Effective mass along ∇y from the ground state's density, in an orthorhombic lattice with space group Pccn

In the infinite continuum, H = −∇² + (∇²√ρ)/√ρ has ground state √ρ, where

ρ = 1 + 0.35 C₁ − 0.5 C₂ − 0.8 C₃
C₁ = sin x sin y
C₂ = cos x cos y cos z
C₃ = cos x sin 2y sin z

The coordinates are the phases of the reciprocal basis vectors, in which ∇² = ∂x² + 0.75∂y² + 1.25∂z². For small k along ∇y the lowest band is φ|k|². Bound φ = m/m*, which is also a mean-field condensate's superfluid fraction at this density.

Bounds are rounded outwards (lower ones down, upper ones up). Percentages come from the printed numbers.

For periodic u, the state √ρ exp(iκ(y + u)) has energy κ²J, where J = ⟨ρ|∇(y + u)|²⟩ is a mean over the cell. The best u is exact to order κ², so φ = min J/0.75. Subdividing the cell proves 0.09 ≤ ρ ≤ 1.91, so φ ≥ 0.09. By Cauchy–Schwarz, any conserved current also gives a lower bound. A uniform one gives φ ≥ 1/⟨1/ρ⟩ ≥ 0.80, and straight streamlines (Leggett) the mean of each line's harmonic mean, φ ≥ 0.81. At fixed y, ρ averages to 1, so no u(y) improves on φ ≤ 1.

Any u has a residual r = ∇·ρ∇(y + u), and correcting it would lower J by exactly ⟨r (−∇·ρ∇)⁻¹ r⟩. Replacing ρ there by its extremes puts the minimum between J − R/0.09 and J − R/1.91, where R = ⟨r (−∇²)⁻¹ r⟩. These 19 waves are needed, with −∇²f = tf:

wave | t | mean square
f₁ = sin x cos y | 1.75 | 1/4
f₂ = cos x sin y cos z | 3 | 1/8
f₃ = cos x cos 2y sin z | 5.25 | 1/8
f₄ = sin 2y | 3 | 1/2
f₅ = sin 2x cos z | 5.25 | 1/4
f₆ = cos y sin 2z | 5.75 | 1/4
f₇ = sin 2x sin y sin z | 6 | 1/8
f₈ = cos 2x sin 2y | 7 | 1/4
f₉ = sin 2y cos 2z | 8 | 1/4
f₁₀ = sin 2x cos 2y cos z | 8.25 | 1/8
f₁₁ = cos 2x cos y sin 2z | 9.75 | 1/8
f₁₂ = cos 3y sin 2z | 11.75 | 1/4
f₁₃ = sin 2x sin 3y sin z | 12 | 1/8
f₁₄ = cos 2x sin 2y cos 2z | 12 | 1/8
f₁₅ = sin 4y | 12 | 1/2
f₁₆ = cos 2x cos 3y sin 2z | 15.75 | 1/8
f₁₇ = cos 2x sin 4y | 16 | 1/4
f₁₈ = sin 4y cos 2z | 17 | 1/4
f₁₉ = cos 2x sin 4y cos 2z | 21 | 1/8

∇y·∇C₁ = 0.75 f₁, ∇y·∇C₂ = −0.75 f₂ and ∇y·∇C₃ = 1.5 f₃. So u = 0 has r = 0.2625 f₁ + 0.375 f₂ − 1.2 f₃ and R = 0.2625²×(1/4)/1.75 + 0.375²×(1/8)/3 + 1.2²×(1/8)/5.25 ≈ 0.04999, giving 0.259 ≤ φ ≤ 0.966, which gains nothing from below. Next vary u in f₁, f₂ and f₃.

−∇·(C₁∇f₁) = (3/8) f₄ − (7/8) f₈
−∇·(C₂∇f₁) = (1/2) f₅ + (7/8) f₁₀
−∇·(C₃∇f₁) = (5/16) f₇ + (17/16) f₁₃
−∇·(C₁∇f₂) = (13/16) f₅ − (19/16) f₁₀
−∇·(C₂∇f₂) = (3/16) f₄ + (7/16) f₈ + (1/2) f₉ + (3/4) f₁₄
−∇·(C₃∇f₂) = (7/32) f₆ + (15/32) f₁₁ − (19/32) f₁₂ − (27/32) f₁₆
−∇·(C₁∇f₃) = −(19/16) f₇ + (31/16) f₁₃
−∇·(C₂∇f₃) = (1/2) f₆ + (3/4) f₁₁ + (7/8) f₁₂ + (9/8) f₁₆
−∇·(C₃∇f₃) = (3/4) f₁₅ + f₁₇ − (17/16) f₁₈ − (21/16) f₁₉

With coefficients c₁, c₂ and c₃, J = 0.75 − 0.13125 c₁ − 0.09375 c₂ + 0.3 c₃ + 0.4375 c₁² + 0.375 c₂² + 0.65625 c₃². Near its minimum, u = 0.15 f₁ + 0.12 f₂ − 0.23 f₃ has J ≈ 0.7000 and
r = 0.015 f₂ + 0.0075 f₃ − 0.0084375 f₄ + 0.003375 f₅ − 0.0365 f₆ − 0.05809375 f₇ + 0.0721875 f₈ + 0.03 f₉ + 0.1155 f₁₀ − 0.04125 f₁₁ − 0.157625 f₁₂ + 0.28346875 f₁₃ + 0.045 f₁₄ − 0.138 f₁₅ − 0.210375 f₁₆ − 0.184 f₁₇ + 0.1955 f₁₈ + 0.2415 f₁₉.
Then R ≈ 0.00456 (its largest parts being 18% from f₁₃, 17% from f₁₅ and 12% from f₁₈), so 0.865 ≤ φ ≤ 0.931. The best u has the symmetry of ∇y·∇ρ, and all such waves up to a cutoff give:

symmetrized waves in u | J/0.75 ≤ | φ ≥ | φ ≤ | width/(1 − φ) | time
6 with t ≤ 5.25 | 0.934 | 0.866 | 0.931 | 87% | 0.8 ms
15 with t ≤ 9 | 0.933 | 0.872 | 0.930 | 77% | 0.8 ms
33 with t ≤ 15.75 | 0.929 | 0.900 | 0.928 | 37% | 1 ms
75 with t ≤ 27 | 0.9262 | 0.9182 | 0.9259 | 10% | 1 ms
165 with t ≤ 46 | 0.9253 | 0.9236 | 0.9252 | 2.1% | 2 ms
368 with t ≤ 77.25 | 0.92506 | 0.92475 | 0.92504 | 0.39% | 6 ms

So 1.08103 ≤ m*/m ≤ 1.08138. The table's percentages take 1 − φ as 0.07496. Second order in ρ − 1 gives 1 − 0.04999/0.75, which is provably too high, by about 11% of 1 − φ. Along ∇x, φ lies in [0.9526, 0.9527], so that direction is lighter. Along ∇z, φ lies in [0.9639, 0.9640], so that direction is lighter.

Changing the modulation gives:

ρ | second order | certified φ
1 + 0.175 C₁ − 0.25 C₂ − 0.4 C₃ | 0.9833 | [0.9829, 0.9830]
1 − 0.5 C₂ − 0.8 C₃ | 0.9465 | [0.9405, 0.9406]
1 + 0.35 C₁ − 0.8 C₃ | 0.9412 | [0.9355, 0.9356]
1 + 0.35 C₁ − 0.5 C₂ | 0.9791 | [0.9783, 0.9784]